Proving the ground-state spin of the complete graph on 5 sites as a site energy varies

The five sites have one orbital each, and the 10 bonds are 1–2–3–4–5, 1–3, 1–4, 1–5, 2–4, 2–5 and 3–5. The Hamiltonian is H = −t Σ hᵢⱼ + U Σ nᵢ↑nᵢ↓ + V Σ (nᵢ − 1)(nⱼ − 1), where hᵢⱼ = Σσ (c†ᵢσ cⱼσ + h.c.) hops along a bond. Here t = 1, U = 8 and V = 1.5 on the bonds, so energies are in units of t.

Let H(λ) be this Hamiltonian with the energy of sites 1 and 2 lowered by λ. E(S) is the finite model's lowest energy with six electrons and total spin S. Which spin is lowest at each point of 2 ≤ λ ≤ 6?

Lower bounds are rounded down (after a tiny safety margin that can shift even round values), intervals where the spin is proved are rounded inwards, and those that contain a crossing outwards. Percentages come from the printed intervals.

Values on a grid prove nothing in between, but each E is a minimum of functions linear in λ, and so is concave. It therefore lies above the chord through any two lower bounds, between their points, and below the straight line ⟨H(λ)⟩ of any one trial state, whose slope is that state's occupation of the shifted sites, with a minus sign. The lower bounds below come from verified Cholesky factorizations (the numbers of multiplets are 50 for S = 0, 45 for S = 1 and five for S = 2; 0.09 s in all), and the lines from the lowest state at each point, rounded upwards.

λ | E(0) ≥ | line above E(0) | E(1) ≥ | line above E(1) | E(2) ≥ | line above E(2)
2 | −0.3573 | 5.4353 − 2.8962λ | −0.7135 | 4.8404 − 2.7769λ | −1.0001 | 4.2001 − 2.5999λ
3.7 | −5.3300 | 5.5695 − 2.9457λ | −5.5392 | 5.1379 − 2.8856λ | −5.5469 | 4.5961 − 2.7413λ
4 | −6.2145 | 5.5881 − 2.9506λ | −6.4066 | 5.1823 − 2.8972λ | −6.3723 | 4.6722 − 2.7611λ
5.5 | −10.6671 | 7.4468 − 3.2934λ | −10.7849 | 5.3645 − 2.9362λ | −10.5761 | 5.0343 − 2.8382λ
5.7 | −11.3279 | 7.5642 − 3.3143λ | −11.3725 | 5.3844 − 2.9397λ | −11.1445 | 5.0786 − 2.8461λ
5.76 | −11.5477 | 11.3683 − 3.9784λ | −11.5490 | 5.3902 − 2.9408λ | −11.3154 | 5.0917 − 2.8484λ
6 | −12.5027 | 11.3774 − 3.98λ | −12.3407 | 9.2075 − 3.5913λ | −12.0001 | 5.1429 − 2.8571λ

The lines above E(2) from λ = 2 and 3.7 meet at λ ≈ 2.80057, at a height of −3.0811. The nearest rival chord, under E(1), is at −2.9860 there and clears both ends too, so S = 2 on that whole interval. Between λ = 3.7 and 4, the chord under E(1) minus the line 4.5961 − 2.7413λ above E(2) goes from 0.00751 to −0.0375, which gives S = 2 from 3.7 up to 3.750. Between λ = 4 and 3.7, the chord under E(2) minus the line 5.1823 − 2.8972λ above E(1) goes from 0.0342 to −0.00956, which gives S = 1 from 4 down to 3.766. Between λ = 6 and 5.76, the chord under E(1) minus the line 11.3774 − 3.98λ above E(0) goes from 0.1619 to −0.0016, which gives S = 0 from 6 down to 5.763. The points were chosen one at a time, each near the middle of a long stretch that was still open. Using every interval's chords and the lines from its two ends, they decide this much:

point added | proved | share of the range left open
2 and 6 | S = 2 on (2, 2.93); S = 0 on (5.85, 6) | 73%
4 | S = 2 on (2, 3.59); S = 1 on (3.84, 4.77); S = 0 on (5.85, 6) | 33%
5.5 | S = 2 on (2, 3.59); S = 1 on (3.84, 5.65); S = 0 on (5.82, 6) | 11%
3.7 | S = 2 on (2, 3.75); S = 1 on (3.77, 5.65); S = 0 on (5.82, 6) | 4.8%
5.7 | S = 2 on (2, 3.75); S = 1 on (3.761, 5.745); S = 0 on (5.785, 6) | 1.3%
5.76 | S = 2 on (2, 3.75); S = 1 on (3.761, 5.761); S = 0 on (5.763, 6) | 0.33%

The quintet and the triplet cross somewhere in 3.750 ≤ λ ≤ 3.761. At λ = 3.7 their lines' slopes are −2.7413 and −2.8856, so raising λ favours the triplet. The triplet and the singlet cross somewhere in 5.761 ≤ λ ≤ 5.763. At λ = 5.76 their lines' slopes are −2.9408 and −3.9784, so raising λ favours the singlet.